Quantum Max Cut on a polyhedron of 4 triangles, 6 quadrilaterals and 1 hexagon

On 12 qubits, hᵢⱼ = (1 − SWAPᵢⱼ)/2 projects on a singlet. Bound the top eigenvalue λ of Σ hᵢⱼ over the 21 edges 1–2, 1–6, 1–12, 2–3, 2–11, 3–4, 3–10, 4–5, 4–9, 5–6, 5–8, 6–7, 7–8, 7–9, 7–11, 7–12, 8–9, 9–10, 9–11, 10–11, 11–12.

Bounds are rounded outwards (lower ones down, upper ones up). Percentages come from the printed bounds, and the share of λ that the matching achieves is rounded down.

Any state's score bounds λ from below. A maximum cut, {1,3,5,7,9,11} | {2,4,6,8,10,12}, misses 7–9, 7–11, 9–11, and scores 18/2 as a product state. Singlets on the matching 1–12, 2–11, 3–10, 4–9, 5–8, 6–7 leave 1/4 on the other edges, and score 6 + 15/4 = 9.75.

From above, a star of d edges has Σh ≤ (d+1)/2, so the positive parts of 2⟨h⟩ − 1 form a fractional matching. Its dual, yᵢ + yⱼ ≥ 1 with y = 1/2 on every vertex, gives λ ≤ (21 + 6)/2 = 13.5.

Squares of Hermitian operators are nonnegative, and expand by h² = h and {hᵢⱼ, hᵢₖ} = (hᵢⱼ + hᵢₖ − hⱼₖ)/2. Images are under the 6 symmetries generated by (1 5)(2 4)(8 12)(9 11) and (1 3)(4 6)(7 9)(10 12).
  (5 − 2(h₁,₂ + h₁,₆) − 3h₁,₁₂)² = 25 − 11(h₁,₂ + h₁,₆) − 15h₁,₁₂ − 2h₂,₆ − 3(h₂,₁₂ + h₆,₁₂), weight 17, 3 images
  (5 − 2(h₁,₂ + h₂,₃) − 3h₂,₁₁)² = 25 − 11(h₁,₂ + h₂,₃) − 15h₂,₁₁ − 2h₁,₃ − 3(h₁,₁₁ + h₃,₁₁), weight 11, 3 images
  (8 − 4h₂,₁₁ − 2(h₇,₁₁ + h₉,₁₁) − 3(h₁₀,₁₁ + h₁₁,₁₂))² = 64 − 28h₂,₁₁ − 16(h₇,₁₁ + h₉,₁₁) − 22.5(h₁₀,₁₁ + h₁₁,₁₂) − 4(h₂,₇ + h₂,₉) − 6(h₂,₁₀ + h₂,₁₂) − 2h₇,₉ − 3(h₇,₁₀ + h₇,₁₂ + h₉,₁₀ + h₉,₁₂) − 4.5h₁₀,₁₂, weight 5, 3 images
  (2 − (h₁,₁₂ + h₇,₁₂ + h₁₁,₁₂))² = 4 − 2(h₁,₁₂ + h₇,₁₂ + h₁₁,₁₂) − 0.5(h₁,₇ + h₁,₁₁ + h₇,₁₁), weight 27, 3 images
  (3 − 2(h₇,₈ + h₇,₉ + h₈,₉))² = 9 − 6(h₇,₈ + h₇,₉ + h₈,₉), weight 21, 3 images
The weighted sum is ≥ 0, with constant 3×17×25 + 3×11×25 + 3×5×64 + 3×27×4 + 3×21×9 = 3951. Dropping non-edges, each coefficient of −h should reach 308:
  1–2, 1–6, 2–3, 3–4, 4–5, 5–6: 17×11 + 11×11 = 308
  1–12, 3–10, 5–8: 17×15 + 27×2 = 309
  2–11, 4–9, 6–7: 11×15 + 5×28 = 305, short by 3 each
  7–8, 7–12, 8–9, 9–10, 10–11, 11–12: 5×3 + 5×22.5 + 27×2 + 21×6 = 307.5, short by 0.5 each
  7–9, 7–11, 9–11: 5×2 + 2×5×16 + 27×0.5 + 21×6 = 309.5
Since h ≤ 1, λ ≤ (3951 + 12)/308 < 12.8669.

Diagonalization certifies 11.90387 ≤ λ ≤ 11.90388. Measured from the lower end, the stars are 13% off and these squares 8.1%. At level k of a hierarchy, a semidefinite program finds the best sum of squares of degree-k polynomials in Paulis or swaps:
  Pauli level 1 (16 moments): λ ≤ 16.7909, 41% off
  swap level 1 (286 moments): λ ≤ 12.1348, 1.9% off
  Pauli level 2 (286 moments, 0.2 s): λ ≤ 11.9801, 0.64% off
  swap level 1 plus products of two edges (1492 moments, 6 s): λ ≤ 11.90388, <0.001% off

Uncertified ⟨h⟩ at swap level 1 (in brackets, the top eigenstate), for one edge of each symmetry class: 0.60 (0.57) on 1–2, 0.71 (0.74) on 1–12, 0.71 (0.76) on 2–11, 0.58 (0.56) on 7–8, 0.25 (0.20) on 7–9. The relaxation puts 17.506 on the 55 pairs within {1…11}, where a total spin ≥ 1/2 allows (11 − 1)(11 + 3)/8 = 17.5. That constraint with its symmetry images gains almost nothing.

Total spin 6 scores 0. For each lower total spin S, the top eigenvalue, and its bound from swap level 1 with ⟨hS²⟩ = S(S+1)⟨h⟩ imposed:
  S = 5, irrep [11,1], dimension 12 − 1 = 11: x/2 ≈ 3.323, where x² − 8x + 9 = 0; bound 3.424
  S = 4, irrep [10,2], dimension 66 − 12 = 54: 6.003; bound 6.365
  S = 3, irrep [9,3], dimension 220 − 66 = 154: 8.239; bound 8.769
  S = 2, irrep [8,4], dimension 495 − 220 = 275: 10.018; bound 10.503
  S = 1, irrep [7,5], dimension 792 − 495 = 297: 11.178; bound 11.640
  S = 0, irrep [6,6], dimension 924 − 792 = 132: 11.904; bound 12.119
Only S = 0 has a bound reaching λ.

By the printed squares alone, the matching achieves 9.75/12.8669 ≥ 75.7% of λ.